The size of the ground state of a string-breaking potential for bottom–charm mesons, from energies alone

In the continuum in three dimensions, H = −0.4∇² + V(r), in GeV and GeV⁻¹, for a reduced mass of 1.25, with V(r) = −0.5/r + 4(1 − e^(−0.05r)). Without its wavefunction, bound the ground state's kinetic energy ⟨T⟩, ⟨r²⟩, ⟨1/r⟩, the density at the origin, and the polarizability α, defined by the second-order shift −½αF² under a potential Fz. Each gap is relative to the middle of its interval.

Bounds are rounded outwards (lower ones down, upper ones up), and the least transition energy Δ is rounded down. Gaps and other percentages come from the printed numbers.

Validated node counts give 0.1746429 < E < 0.174643 for the ground state, and put the lowest p level above 0.5939756. So every dipole transition costs at least Δ = 0.419332. The Thomas–Reiche–Kuhn sum Σ(Eₙ − E)|⟨n|z|0⟩|² = 0.4 then gives ⟨r²⟩ ≤ 1.2/Δ ≤ 2.8617 and ⟨T⟩ ≥ 3Δ/4 ≥ 0.31449 (Bertlmann–Martin).

For any f, the ground-state energy E(δ) of H + δf is concave in δ, with slope ⟨f⟩ at 0. So ⟨f⟩ lies between (E(δ) − E)/δ and (E − E(−δ))/δ, which need only lower bounds on E(±δ) and the upper bound on E. A numerical wavefunction was used to choose the size of δ, but any δ gives valid bounds.

For f = T, which changes the mass:
δ | E(δ) above | lower | E(−δ) above | upper | gap
0.1 | 0.20977 | 0.351 | 0.13499 | 0.397 | 12%
0.02 | 0.1819957 | 0.3676 | 0.1671109 | 0.3767 | 2.4%
0.004 | 0.1761275 | 0.3711 | 0.1731511 | 0.3730 | 0.51%

For f = r², H − δf is unbounded below, which gives no upper bound:
δ | E(δ) above | lower
0.02 | 0.22414 | 2.47
0.004 | 0.1851991 | 2.639
0.0008 | 0.1767865 | 2.679

For f = 1/r:
δ | E(δ) above | lower | E(−δ) above | upper | gap
0.05 | 0.221369 | 0.934 | 0.125943 | 0.974 | 4.2%
0.01 | 0.1841436 | 0.9500 | 0.1650633 | 0.9580 | 0.84%
0.002 | 0.1765494 | 0.9532 | 0.1727333 | 0.9549 | 0.18%

For f = V′ = 0.5/r² + 0.2e^(−0.05r):
δ | E(δ) above | lower | E(−δ) above | upper | gap
0.02 | 0.194251 | 0.980 | 0.153531 | 1.056 | 7.5%
0.004 | 0.1786760 | 1.008 | 0.1705500 | 1.024 | 1.6%
0.0008 | 0.1754542 | 1.0140 | 0.1738292 | 1.0173 | 0.32%

From ⟨T⟩ ≤ 0.373, Heisenberg's inequality gives ⟨r²⟩ ≥ 0.9/⟨T⟩ ≥ 2.4128, and its Coulomb version gives ⟨1/r⟩ ≤ √(⟨T⟩/0.4) ≤ 0.96567. The first is exact for a Gaussian and the second for an exponential. At the uncertified true values, ⟨T⟩ ≈ 0.37204, ⟨r²⟩ ≈ 2.6902 and ⟨1/r⟩ ≈ 0.95401, these two inequalities miss by 10% and 1.1%, while the sum rule misses ⟨r²⟩ by 6.4% and ⟨T⟩ by 15%.

Altogether 2.679 ≤ ⟨r²⟩ ≤ 2.8617. Since α = 2Σ|⟨n|z|0⟩|²/(Eₙ − E), Cauchy–Schwarz with the sum rule gives α ≥ ⟨r²⟩²/1.8 ≥ 3.98 (Kirkwood), and replacing each denominator by Δ gives α ≤ 2⟨r²⟩/(3Δ) ≤ 4.55. By Schwinger's identity, |ψ(0)|² = ⟨V′⟩/(1.6π) is between 0.20172 and 0.20239.

The same steps for other parameters, each with its own small δ:
- V = −0.5/r + 2(1 − e^(−0.1r)) has Δ = 0.39772 and 0.2982 ≤ ⟨T⟩ ≤ 0.3595, so 2.503 ≤ ⟨r²⟩ ≤ 3.018, which miss the uncertified 2.8140 by 11% and 7.2%. Concavity gives ⟨r²⟩ ≥ 2.801, so 4.35 ≤ α ≤ 5.06.
- V = −0.5/r + (1 − e^(−0.2r)) has Δ = 0.3557 and 0.2667 ≤ ⟨T⟩ ≤ 0.3338, so 2.696 ≤ ⟨r²⟩ ≤ 3.374, which miss the uncertified 3.0856 by 13% and 9.3%. Concavity gives ⟨r²⟩ ≥ 3.075, so 5.25 ≤ α ≤ 6.33.